Second-order bounds on the number of promoted electrons in HBF⁻

HBF⁻ lies in the yz plane, with z pointing from B to F and H on the +y side. It has B–H = 1.32 Å, B–F = 1.39 Å and ∠HBF = 102°. Ĥ is the Coulomb Hamiltonian of 8 electrons (8 more are frozen) in 8 orbitals: 5a′² 1a″² 6a′² 7a′² of Hartree–Fock (RHF) in aug-cc-pVDZ, and the span of their 4 most occupied MP2 natural virtuals. Its rounded integrals define a finite-basis problem, not the continuum one. Energies are in Eh, with totals counted from E(RHF) = −124.660 Eh. The Fock levels are 5a′ −0.454 (88% on F), 1a″ −0.433 (94% on F), 6a′ −0.293 (46% on H), 7a′ −0.033 (83% on B), 8a′ 0.466, 2a″ 0.617, 9a′ 0.633 (67% on B) and 10a′ 1.361. Percentages are uncertified weights of orbitals on atoms and, below, of vectors in excitations i → a of the RHF determinant (only the largest are listed).

ψ is the lowest of 924 ¹A′ states (in Cs), and A is the number of promoted electrons, the total occupation of the orbitals that RHF leaves empty. Operators are projected on these states. Enclose ⟨A⟩ in ψ with a width quadratic in the error of the trial states φ: configuration interaction with at most a given number of unpaired electrons, the seniority. A sharp floor under the second level may be used. Bounds are rounded outwards. Widths are taken from the printed bounds; other table entries, intermediate steps and diagnostics use unrounded values.

As exceptions, shares of the width and ratios quoted in the text come from the printed numbers. The bound s on the sine of φ's angle to ψ is rounded up.

The one-electron matrix of A has the rounded eigenvalues 0 (×4), 1 (×4). Filling the unrounded ones from either end with 4 pairs gives A₋ = 0 ≤ A ≤ A₊ = 8. The second ¹A′ level (90% 7a′ → 8a′), rounded down, is β = 0.276. A verified Cholesky factorization of Ĥ − β plus a rank-one term proves that only ψ lies below it (this step needs the whole matrix, and is not timed below). Let E and a be the means in φ, r = (Ĥ − E)φ, σ = ‖r‖ and f = (A − a)φ. By Temple and Eckart, the sine of φ's angle to ψ is at most s = σ/√(σ² + (β − E)²).

For x ⊥ φ, subtracting [Ĥ, |x⟩⟨φ| − |φ⟩⟨x|] from A leaves ⟨A⟩ unchanged since ψ is an eigenstate (the hypervirial theorem). In φ, the mean becomes a′ = a − 2⟨r, x⟩ and the spread ρ = ‖f − Kx‖, where K is Ĥ − E projected off φ. Splitting ψ along and across φ then puts ⟨A⟩ between a′ ∓ 2sρ + s²(A∓ − a′ ∓ 2σ‖x‖), and solving Kx ≈ f removes the term linear in s.

Seniority 4 has E = −0.0627 and σ = 0.02286, so s = 0.02286/√(0.02286² + 0.3387²) ≈ 0.0674. It has a = 0.0993, ‖f‖ = 0.4400 and ⟨r, f⟩ = 0. On f, K has mean 1.2763 and root mean square 1.4978, so the best multiple is x = (1.2763/1.4978²) f = 0.569 f, with ρ = 0.4400×√(1 − (1.2763/1.4978)²) ≈ 0.230. With x minimizing ρ among m vectors f, Kf, …:
m | ms | ρ | ‖x‖ | a′ | 2sρ | lower | upper
0 | – | 0.440 | 0 | 0.0993 | 0.0593 | 0.03 | 0.20
1 | 5 | 0.230 | 0.250 | 0.0993 | 0.0310 | 0.067 | 0.167
2 | 18 | 0.114 | 0.421 | 0.1000 | 0.0153 | 0.084 | 0.152
4 | 29 | 0.0412 | 0.511 | 0.0997 | 0.00555 | 0.093 | 0.142
8 | 42 | 0.00659 | 0.538 | 0.0997 | 0.000888 | 0.098 | 0.137
16 | 59 | 0.000252 | 0.540 | 0.0997 | 3.39×10⁻⁵ | 0.099 | 0.136
32 | 91 | 1.26×10⁻⁷ | 0.540 | 0.0997 | 1.70×10⁻⁸ | 0.099 | 0.136

At m = 8 the bounds are 0.0997 − 0.000888 − 0.00454×(0.100 + 0.025) and 0.0997 + 0.000888 + 0.00454×(7.900 + 0.025). The two terms in ρ are then 4.6% of the width, against 70% at m = 0. The last x is 68% 7a′² → 8a′² and 4.1% 7a′² → 9a′², and its largest contributions to a′ − a are 0.00011 (5a′ 1a″ 6a′ 7a′ → 8a′² 2a″ 10a′), 5.4×10⁻⁵ (5a′ 1a″ 6a′ 7a′ → 8a′ 2a″ 9a′ 10a′) and 5.0×10⁻⁵ (5a′ 1a″ 7a′ → 8a′ 2a″ 10a′).

Diagonalization gives 0.100, from which these errors are counted. Each row uses the first m within 15% of its best width (before clipping to A's range), and the last column divides its width by 0.100, the distance from RHF's 0 to the uncertified true 0.100 (A₋ or A₊ marks a bound no better than that):
φ | dimension | σ | s | error of a | of the last a′ | width at m = 0 | m used | lower | upper | relative width
RHF | 1 | 0.328 | 0.766 | −0.10 | −0.10 | 4.7 | 0 | A₋ | 4.7 | 47
seniority 0 | 70 | 0.224 | 0.584 | −0.029 | −0.033 | 3.3 | 1 | A₋ | 3.1 | 31
seniority 2 | 390 | 0.190 | 0.511 | −0.013 | −0.020 | 2.6 | 2 | A₋ | 2.4 | 24
seniority 4 | 750 | 0.0229 | 0.0674 | −0.00066 | −0.00021 | 0.17 | 8 | 0.098 | 0.137 | 0.39
seniority 6 | 910 | 0.0117 | 0.0346 | −0.00010 | −4.9×10⁻⁵ | 0.071 | 8 | 0.099 | 0.110 | 0.11

For RHF the commutator gains less than 15%. From seniority 0 to seniority 6, s falls 17-fold, the plain width 46-fold and the corrected one 280-fold. Every other configuration has A ≥ 1, so the RHF determinant has a weight of at least 0.890 in ψ. The largest changes of occupation from RHF are 6a′ −0.017, 7a′ −0.056, 8a′ +0.046, 2a″ +0.019 and 9a′ +0.022 (uncertified).

Changing B–F from 1.39 Å, with new orbitals, seniority 6 gives:
B–F | RHF | range | s | m | ρ | a′ | lower | upper
1.20 Å | 0 | [0, 8] | 0.042 | 8 | 0.0090 | 0.116 | 0.114 | 0.131
1.60 Å | 0 | [0, 8] | 0.025 | 8 | 0.0031 | 0.0868 | 0.0865 | 0.0917
1.90 Å | 0 | [0, 8] | 0.019 | 8 | 0.0017 | 0.0928 | 0.0927 | 0.0956
2.20 Å | 0 | [0, 8] | 0.027 | 8 | 0.0026 | 0.1015 | 0.1012 | 0.1070

So ⟨A⟩ is lower at 1.60 Å than at any other value shown.